The monomer–dimer gas on a three-dimensional net with coordination 2, 3, 4 and 6

The infinite net has sites A to E in each cell (r₁,r₂,r₃). The bonds are A–A(0,0,1), A–B, B–B(0,0,1), B–C, B–D, B–E(0,−1,0), C–E(−1,0,0), D–D(0,0,1), D–E and their translates, where a bare letter means cell 0. Dimers cover bonds, no two sharing a site, with activity z = 1. Bound the pressure p = lim (ln Z)/N per site.

Bounds are rounded outwards (lower ones down, upper ones up). Gaps and percentages come from the printed numbers.

By Heilmann–Lieb the matching polynomial's roots are real, with squares x ≤ 4(6 − 1) = 20. So p is the mean of g(x) = ½ ln(1 + x), whose derivatives alternate in sign. By Godsil, ⟨xᵏ⟩ counts closed walks of length 2k on the tree of self-avoiding paths.

From A, the paths of 1, 2, … steps number 3, 9, 30, 82, 222, and the closed walks of 2, 4, … steps 3, 3² + 2×2 + 5 = 18, 3³ + 2×3×9 + 2×2² + 5² + 30 = 144, then 1344 and 13674.
From B, the paths of 1, 2, … steps number 6, 18, 44, 118, 350, and the closed walks of 2, 4, … steps 6, 6² + 2×2 + 2×5 + 1 + 3 = 54, 6³ + 2×6×18 + 2×2² + 2×5² + 1² + 3² + 44 = 544, then 5794 and 63796.
From C, the paths of 1, 2, … steps number 2, 7, 25, 69, 185, and the closed walks of 2, 4, … steps 2, 2² + 5 + 2 = 11, 2³ + 2×2×7 + 5² + 2² + 25 = 90, then 870 and 9102.
From D, the paths of 1, 2, … steps number 4, 13, 41, 115, 313, and the closed walks of 2, 4, … steps 4, 4² + 5 + 2×3 + 2 = 29, 4³ + 2×4×13 + 5² + 2×3² + 2² + 41 = 256, then 2510 and 26218.
From E, the paths of 1, 2, … steps number 3, 9, 32, 92, 238, and the closed walks of 2, 4, … steps 3, 3² + 5 + 1 + 3 = 18, 3³ + 2×3×9 + 5² + 1² + 3² + 32 = 148, then 1420 and 14768.
With two rings of 4 bonds per cell, the mean first departs from that on the tree of all non-reversing paths at k = 4: 11954/5 − 8×2/5 = 11938/5.

For k = 0, 1, …, the moments mₖ = ⟨xᵏ⟩ begin 1, 18/5, 26, 1182/5, 11938/5, 127558/5, 1410034/5, 15939368/5. The means of (20 − x)xᵏ begin 82/5, 46, 1418/5, 11702/5, 111202/5, 1141126/5.

A Gauss, Radau or Lobatto rule replaces the spectrum by a few weighted nodes with the same moments up to order K, fixing none, one or both ends of x's range as nodes. The others are the roots of a polynomial that is orthogonal under the weight which vanishes at those ends. The rule integrates a Hermite interpolant of g, whose remainder has one sign, so rules with a node at 0 give lower bounds and the others upper bounds.
K = 1: Lobatto gives (41/50) g(0) + (9/50) g(20), so p ≥ 0.274.
   Gauss gives g(18/5), so p ≤ 0.764.
K = 2: Radau gives (163/325) g(0) + (162/325) g(65/9), so p ≥ 0.525.
   Radau gives 0.95376 g(115/41) + (163/3525) g(20) ≈ 0.6372 + 0.0704, so p ≤ 0.708.
K = 3: Lobatto gives 0.4469 g(0) + 0.5393 g(709/115) + 0.01375 g(20) ≈ 0 + 0.5310 + 0.0209, so p ≥ 0.551.
   Gauss, from the roots of 163x² − 1785x + 2188, gives 0.73045 g(1.406) + 0.26955 g(9.545) ≈ 0.3207 + 0.3175, so p ≤ 0.639.
K = 4: Radau, from the roots of 547x² − 7653x + 19352, gives 0.3112 g(0) + 0.5098 g(3.313) + 0.17896 g(10.677) ≈ 0 + 0.3726 + 0.2199, so p ≥ 0.592.
   Radau, from the roots of 3961x² − 39589x + 42546, gives 0.69057 g(1.2248) + 0.3058 g(8.770) + 0.003606 g(20) ≈ 0.2761 + 0.3485 + 0.0055, so p ≤ 0.631.
K = 5: Lobatto, from the roots of 42546x² − 561439x + 1296727, gives 0.28943 g(0) + 0.50712 g(2.9848) + 0.20254 g(10.211) + 0.00090793 g(20) ≈ 0 + 0.3505 + 0.2448 + 0.0014, so p ≥ 0.596.
   Gauss, from the roots of 15058x³ − 258605x² + 1057613x − 643388, gives 0.5358 g(0.7347) + 0.3315 g(5.153) + 0.1327 g(11.29) ≈ 0.1476 + 0.3012 + 0.1665, so p ≤ 0.616.
K = 6: Radau, from the roots of 160847x³ − 3263925x² + 18314362x − 24616622, gives 0.22435 g(0) + 0.44667 g(1.9665) + 0.223595 g(6.68639) + 0.10538 g(11.64) ≈ 0 + 0.24285 + 0.22801 + 0.13367, so p ≥ 0.6045.
   Radau, from the roots of 4691359x³ − 76937175x² + 293202489x − 161438309, gives 0.50805 g(0.66045) + 0.34311 g(4.7347) + 0.14862 g(11.005) + 0.00022164 g(20) ≈ 0.12881 + 0.29963 + 0.18468 + 0.00034, so p ≤ 0.6135.

Gaps are relative to the last row's midpoint, p ≈ 0.608, and some odd K are skipped.
K | p ≥ | p ≤ | gap/p
6 | 0.6045 | 0.6135 | 1.5%
7 | 0.6054 | 0.6101 | 0.77%
8 | 0.6072 | 0.6096 | 0.39%
10 | 0.60793 | 0.60857 | 0.11%
12 | 0.60812 | 0.60830 | 0.030%
14 | 0.608173 | 0.608226 | 0.0087%
These rules and 14 exact moments took 1 s. The Mayer series begins 9/5 − 13/2 + 197/5 − 5969/20 ≈ −263.8, with growing terms. Over a range of z, K = 8 gives:
z | p ≥ | p ≤
1/4 | 0.271083 | 0.271106
1/2 | 0.41886 | 0.41919
1 | 0.6072 | 0.6096
2 | 0.8304 | 0.8405
4 | 1.079 | 1.108
10 | 1.432 | 1.505

The covered share of the sites is ρ = ⟨zx/(1 + zx)⟩. Its derivatives in x alternate too, and the rules without the top node are Padé approximants. These are the first few.
ρ ≤ 18z/(5 + 18z) ≤ 0.7827
ρ ≥ 162z/(45 + 325z) ≥ 0.4378
ρ ≤ (2934z + 10940z²)/(815 + 8925z + 10940z²) ≤ 0.6709
ρ ≥ (9846z + 66644z²)/(2735 + 38265z + 96760z²) ≥ 0.5552
ρ ≤ (271044z + 2697350z² + 3216940z³)/(75290 + 1293025z + 5288065z² + 3216940z³) ≤ 0.6265
K = 14 gives 0.60235 ≤ ρ ≤ 0.60278. The Bethe approximation, which ignores rings, gives p ≈ 0.60798, and that lies 0.032% of p below the lower bound.